Ranking 5 shapes of H₄³⁺

Shape I: Sites 1–4 are fixed at (0,0,1), (0,1,0), (1,0,0) and (1,1,1), in units of 3.5/√2.
Shape II: Sites 1–4 are fixed in the xy plane at (0,1), (1,0), (2,1) and (4,1), with x in units of 1.75 and y in units of 1.75√3.
Shape III: Sites 1–4 are fixed at (0,0,0), (0,1,1), (1,0,1) and (2,1,1), in units of 3.5/√2.
Shape IV: Sites 1–4 are fixed at (0,1,0), (1,0,1), (2,1,0) and (3,2,1), in units of 3.5/√3.
Shape V: Sites 1–4 are fixed in the xy plane at (0,1), (1,0), (3,0) and (4,1), with x in units of 1.75 and y in units of 1.75√3.
Each site holds a proton. An electron in ℝ³ has H = −½Δ − Σ Zᵢ/rᵢ in atomic units, Zᵢ being the 4 charges and rᵢ its distances to them. How do I, II, III, IV and V rank by the ground energy E, and by E + U with the nuclear repulsion U?

Bounds are rounded outwards (lower ones down, upper ones up). Differences and the percentage come from the printed bounds.

First, each one's point group, its repulsion, and the upper bound from an atomic orbital exp(−Zᵢrᵢ) on the best site:
I (Td): U = 6/3.5 is in [1.71428, 1.71429]. Site 1 feels the potential 3/3.5 ≈ 0.857, and gives E ≤ −1.35.
II (Cs): U = 4/3.5 + 1/√36.75 + 1/7 is in [1.45067, 1.45068]. Site 3 feels the potential 3/3.5 ≈ 0.857, and gives E ≤ −1.35.
III (C₁): U = 4/3.5 + 1/√24.5 + 1/√36.75 is in [1.50984, 1.50985]. Site 3 is as in II.
IV (C₁): U = 3/3.5 + 1/√(49/3) + 1/√(98/3) + 1/√(134.75/3) is in [1.42875, 1.42876]. Site 3 feels the potential 2/3.5 + 1/4.04 ≈ 0.819, and gives E ≤ −1.31.
V (C₂v): U = 3/3.5 + 2/√36.75 + 1/7 is in [1.32991, 1.32992]. Site 2 feels the potential 2/3.5 + 1/6.06 ≈ 0.736, and gives E ≤ −1.23.

By Lieb's monotonicity theorem, E can't fall if none of the 6 distances shrinks.
E(I) ≤ E(III): going from one to the other stretches R₁₄ from 3.5 to 6.06 and R₂₄ from 3.5 to 4.95.
E(II) ≤ E(V): going from one to the other stretches R₁₃ from 3.5 to 6.06.
E(III) ≤ E(II): going from one to the other stretches R₁₄ from 6.06 to 7 and R₂₄ from 4.95 to 6.06.
E(III) ≤ E(IV): going from one to the other stretches R₁₃ from 3.5 to 4.04, R₁₄ from 6.06 to 6.70 and R₂₄ from 4.95 to 5.72.
E(IV) ≤ E(V): going from one to the other stretches R₁₃ from 4.04 to 6.06, R₁₄ from 6.70 to 7 and R₂₄ from 5.72 to 6.06.

Write E = −k²/2. Relative to −½Δ + k²/2, each k/rᵢ has the eigenvalue 1/n on the nth shell of Sturmians (hydrogen orbitals with exponent k) about its site. Raising these to 1/(N+1) past shell N can only strengthen the attraction, and dropping them only weaken it, so finite matrices enclose E (Birman–Schwinger). The table has these enclosures, and how many of the 10 pairs they order.
N | I | II | III | IV | V | by E | by E+U | time
2 | [−2.04, −1.01] | [−2.03, −0.88] | [−2.03, −0.90] | [−2.02, −0.86] | [−2.02, −0.80] | 0 | 0 | 0.1 s
4 | [−1.60, −1.49] | [−1.50, −1.25] | [−1.51, −1.31] | [−1.47, −1.23] | [−1.43, −1.13] | 2 | 0 | 0.2 s
6 | [−1.565, −1.528] | [−1.433, −1.374] | [−1.456, −1.407] | [−1.407, −1.348] | [−1.343, −1.255] | 7 | 4 | 0.3 s
9 | [−1.555, −1.544] | [−1.417, −1.398] | [−1.442, −1.426] | [−1.391, −1.371] | [−1.319, −1.292] | 10 | 7 | 2.1 s

N = 9 leaves open II/IV, II/V, IV/V in E + U. The ground state is invariant under its point group, and the same shells give a floor ρ under the second invariant level. So an invariant Gaussian trial function with variance σ² has Temple's E ≥ ⟨H⟩ − σ²/(ρ − ⟨H⟩).
II: 328 functions (10 s) give E ≤ ⟨H⟩ ≤ −1.409483 and σ² ≤ 3.04×10⁻⁵; with ρ = −1.24, E(II) ≥ −1.409483 − 3.04×10⁻⁵/0.169483 ≥ −1.40967.
IV: 452 functions (8.1 s) give E ≤ ⟨H⟩ ≤ −1.382897 and σ² ≤ 2.31×10⁻⁵; with ρ = −1.24, E(IV) ≥ −1.382897 − 2.31×10⁻⁵/0.142897 ≥ −1.38306.
V: 164 functions (5.4 s) give E ≤ ⟨H⟩ ≤ −1.308895 and σ² ≤ 2.34×10⁻⁵; with ρ = −1.1, E(V) ≥ −1.308895 − 2.34×10⁻⁵/0.208895 ≥ −1.30901.

With the best bounds above, the differences in E are III − I in [0.102, 0.129], II − III in [0.016, 0.033], IV − II in [0.02642, 0.02678] and V − IV in [0.07388, 0.07417]. So I < III < II < IV < V. The widest enclosure is 6.8% of the least difference between I and V, 0.23499. The differences in E + U are II − V in [0.01997, 0.02030], IV − II in [0.00449, 0.00487], III − IV in [0.021, 0.039] and I − III in [0.075, 0.103]. So V < II < IV < III < I. II beats IV although its nuclei repel more.